Ground-state bootstrap of coupled anharmonic modes

On the whole of ℝ³, with ħ = 1, H = ½(p_x² + p_y² + p_z²) + V and
  V = x² + x⁴ + 0.5y⁴ + 0.5z² + 0.5z⁴ − 0.25x²y + 0.5xyz − 0.5xz + 2yz².
Bound the ground energy E₀ on both sides.

Bounds, including derived ones, are rounded outwards (lower ones down, upper ones up). Widths and growth factors come from the printed numbers.

The ground state is invariant under (x, z) → (−x, −z). The partial derivatives of V are
  V_x = 4x³ − 0.5xy + 0.5yz + 2x − 0.5z
  V_y = 2y³ − 0.25x² + 0.5xz + 2z²
  V_z = 2z³ + 0.5xy + 4yz − 0.5x + z
Stationarity, ⟨[H, O]⟩ = 0, gives
  O = xp_x: ⟨p_x²⟩ = 4⟨x⁴⟩ − 0.5⟨x²y⟩ + 0.5⟨xyz⟩ + 2⟨x²⟩ − 0.5⟨xz⟩
  O = yp_y: ⟨p_y²⟩ = 2⟨y⁴⟩ − 0.25⟨x²y⟩ + 0.5⟨xyz⟩ + 2⟨yz²⟩
  O = zp_z: ⟨p_z²⟩ = 2⟨z⁴⟩ + 0.5⟨xyz⟩ + 4⟨yz²⟩ − 0.5⟨xz⟩ + ⟨z²⟩
  O = p_y: 2⟨y³⟩ − 0.25⟨x²⟩ + 0.5⟨xz⟩ + 2⟨z²⟩ = 0
  O = xp_z − zp_x: −4⟨x³z⟩ + 2⟨xz³⟩ + 0.5⟨x²y⟩ + 4.5⟨xyz⟩ − 0.5⟨yz²⟩ − 0.5⟨x²⟩ − ⟨xz⟩ + 0.5⟨z²⟩ = 0
So E₀ = ⟨ε⟩, with ε = 3x⁴ + 1.5y⁴ + 1.5z⁴ − 0.625x²y + 1.25xyz + 5yz² + 2x² − xz + z².

Every state has ⟨O†O⟩ ≥ 0, and the ground state also has ⟨O†[H, O]⟩ ≥ 0, as O cannot lower its energy. For O = ∂_x + W, with a polynomial W, these are ⟨P⟩ ≥ 0 and ⟨N⟩ ≥ 0, where
  P = xV_x + W² − W_x, N = ½V_xx − 2WV_x + 0.5|∇W|², and likewise in the other variables.

From below:
  O = ∂_x + 1.8x − 0.1z − 0.2xy + 0.3yz: P₁ = 4x⁴ + 0.04x²y² − 0.12xy²z + 0.09y²z² − 1.22x²y + 1.62xyz − 0.06yz² + 5.24x² − 0.86xz + 0.01z² + 0.2y − 1.8
  O = ∂_y + 0.5 + 0.8y + 0.1x² − 0.8y² + 0.8z²: P₂ = 0.01x⁴ − 0.16x²y² + 0.16x²z² + 2.64y⁴ − 1.28y²z² + 0.64z⁴ − 0.09x²y + 0.5xyz − 1.28y³ + 3.28yz² + 0.1x² − 0.16y² + 0.8z² + 2.4y − 0.55
  O = ∂_z − 0.3x + 1.1z + 0.2xy + 0.6yz: P₃ = 0.04x²y² + 0.24xy²z + 0.36y²z² + 2z⁴ − 0.12x²y + 0.58xyz + 5.32yz² + 0.09x² − 1.16xz + 2.21z² − 0.6y − 1.1
  ε − 0.5P₁ − 0.5P₂ − 0.5P₃ = 0.995x⁴ + 0.04x²y² − 0.08x²z² − 0.06xy²z + 0.18y⁴ + 0.415y²z² + 0.18z⁴ + 0.09x²y − 0.1xyz + 0.64y³ + 0.73yz² − 0.715x² + 0.01xz + 0.08y² − 0.51z² − y + 1.725
This equals 1.05 + Σ vᵀGv, where the positive pivots of G's Gaussian elimination show that it is a sum of squares:
  v = (z², y², x², y, 1), G = [0.18, 0.1705, −0.04, 0.316, −0.277; 0.1705, 0.18, −0.022, 0.32, −0.27; −0.04, −0.022, 0.995, 0.007, −0.393; 0.316, 0.32, 0.007, 0.62, −0.5; −0.277, −0.27, −0.393, −0.5, 0.675], pivots ≈ 0.18, 0.018, 0.97, 0.038, 0.026
  v = (yz, xy, z, x), G = [0.074, −0.03, 0.049, −0.022; −0.03, 0.084, −0.028, 0.038; 0.049, −0.028, 0.044, 0.005; −0.022, 0.038, 0.005, 0.071], pivots ≈ 0.074, 0.072, 0.011, 0.0035
Hence E₀ ≥ 1.05.

From above:
  O = ∂_x + 2.8x − 0.1z: N₄ = −22.4x⁴ + 0.8x³z + 2.8x²y − 2.9xyz + 0.1yz² − 5.2x² + 3.2xz − 0.1z² − 0.25y + 4.925
  O = ∂_y + 3y: N₅ = −12y⁴ + 1.5x²y − 3xyz − 12yz² + 3y² + 4.5
  O = ∂_z − 0.1x + 2.7z: N₆ = 0.4xz³ − 10.8z⁴ + 0.1x²y − 1.9xyz − 21.6yz² − 0.1x² + 2.9xz − 2.4z² + 2y + 4.15
  −ε − 0.185N₄ − 0.157N₅ − 0.143N₆ + 0.253V_y = 1.144x⁴ − 0.148x³z − 0.0572xz³ + 0.384y⁴ + 0.0444z⁴ − 0.1428x²y + 0.0292xyz + 0.506y³ − 0.0457yz² − 1.08695x² + 0.1198xz − 0.471y² − 0.1323z² − 0.23975y − 2.211075
This equals −3 + vᵀGv:
  v = (z², y², xz, x², y, 1), G = [0.0444, 0, −0.0286, −0.025, −0.02285, −0.06615; 0, 0.384, 0, 0, 0.253, −0.34; −0.0286, 0, 0.05, −0.074, 0.0146, 0.0599; −0.025, 0, −0.074, 1.144, −0.0714, −0.543475; −0.02285, 0.253, 0.0146, −0.0714, 0.209, −0.119875; −0.06615, −0.34, 0.0599, −0.543475, −0.119875, 0.788925], pivots ≈ 0.044, 0.38, 0.032, 0.87, 0.022, 0.041
Hence E₀ ≤ 3.

Give weight 1 to x, y and z and weight 2 to each momentum. Both conditions, for all O up to a total weight, and stationarity, for products of two such O, form a semidefinite program in the moments. Its least and greatest ⟨H⟩ bound E₀, and its duals are checked exactly. The width between the bounds is relative to the zero-point energy, E₀ − min V ≈ 3.17.

constraints | free moments | lower | upper | width | seconds
⟨V⟩ with position moments only | 18 | −1.2551 | none | — | 0.02
weight 2, without ⟨O†[H, O]⟩ ≥ 0 | 16 | 1.26 | none | — | 0.03
weight 2 (13 operators) | 24 | 1.26 | 2.85 | 0.50 | 0.05
weight 3 (32 operators) | 68 | 1.888 | 2.18 | 0.092 | 0.3
weight 4 (71 operators) | 135 | 1.91871 | 1.933 | 0.0045 | 3
weight 5 (140 operators) | 274 | 1.9191181 | 1.919175 | 1.8×10⁻⁵ | 51

Trial states give E₀ ≤ 2.06 (Hartree product) and E₀ ≤ 1.9191215 (24 oscillator states a variable). The bootstrap's upper bound passes the first at weight 4.

With constraints left out at weight 3, each bound's distance from the opposite end of the best interval, [1.9191181, 1.9191215], grows by the factor in brackets:

restriction | lower | upper
momenta appear in no product | 1.852 (×2.2) | 2.73 (×3.1)
no O above weight 2 mixes variables | 1.847 (×2.3) | 2.34 (×1.6)
no O above weight 2 mixes three variables | 1.888 (×1.0) | 2.18 (×1.0)
⟨O†O⟩ only to weight 2 | 1.26 (×21) | 2.67 (×2.9)
no O of weight 3 acts on x | 1.75 (×5.4) | 2.40 (×1.8)

The same constraints bound other means. The further columns are uncertified.

mean of | certified at weight 3 | a loose optimum at weight 2, without ⟨O†[H, O]⟩ ≥ 0 | Hartree product state
y | [−0.75, −0.36] | −0.91 | −0.36
x² | [0.232, 0.262] | 0.3566 | 0.23
y² | [0.52, 0.98] | 1.35 | 0.46
z² | [0.48, 1.10] | 1.69 | 0.40
x²y² | [0.12, 0.28] | 0.49 | 0.11
y²z² | [0.42, 1.43] | 2.42 | 0.18
xz | [0.05, 0.20] | 0.39 | 0 within 10⁻⁴
x⁴ | [0.156, 0.188] | 0.1281 | 0.15
p_x² | [1.096, 1.156] | 0.96 | 1.10

The loose optimum has ⟨x⁴⟩/⟨x²⟩² = 1.01, while the true ratio is in [2.2, 3.5]. The covariance of x² and y² is in [−0.14, 0.16], which leaves its sign open. The variance of x is at least 0.232, so the dipole sum rule makes its polarizability at least 4 × 0.232² ≥ 0.215.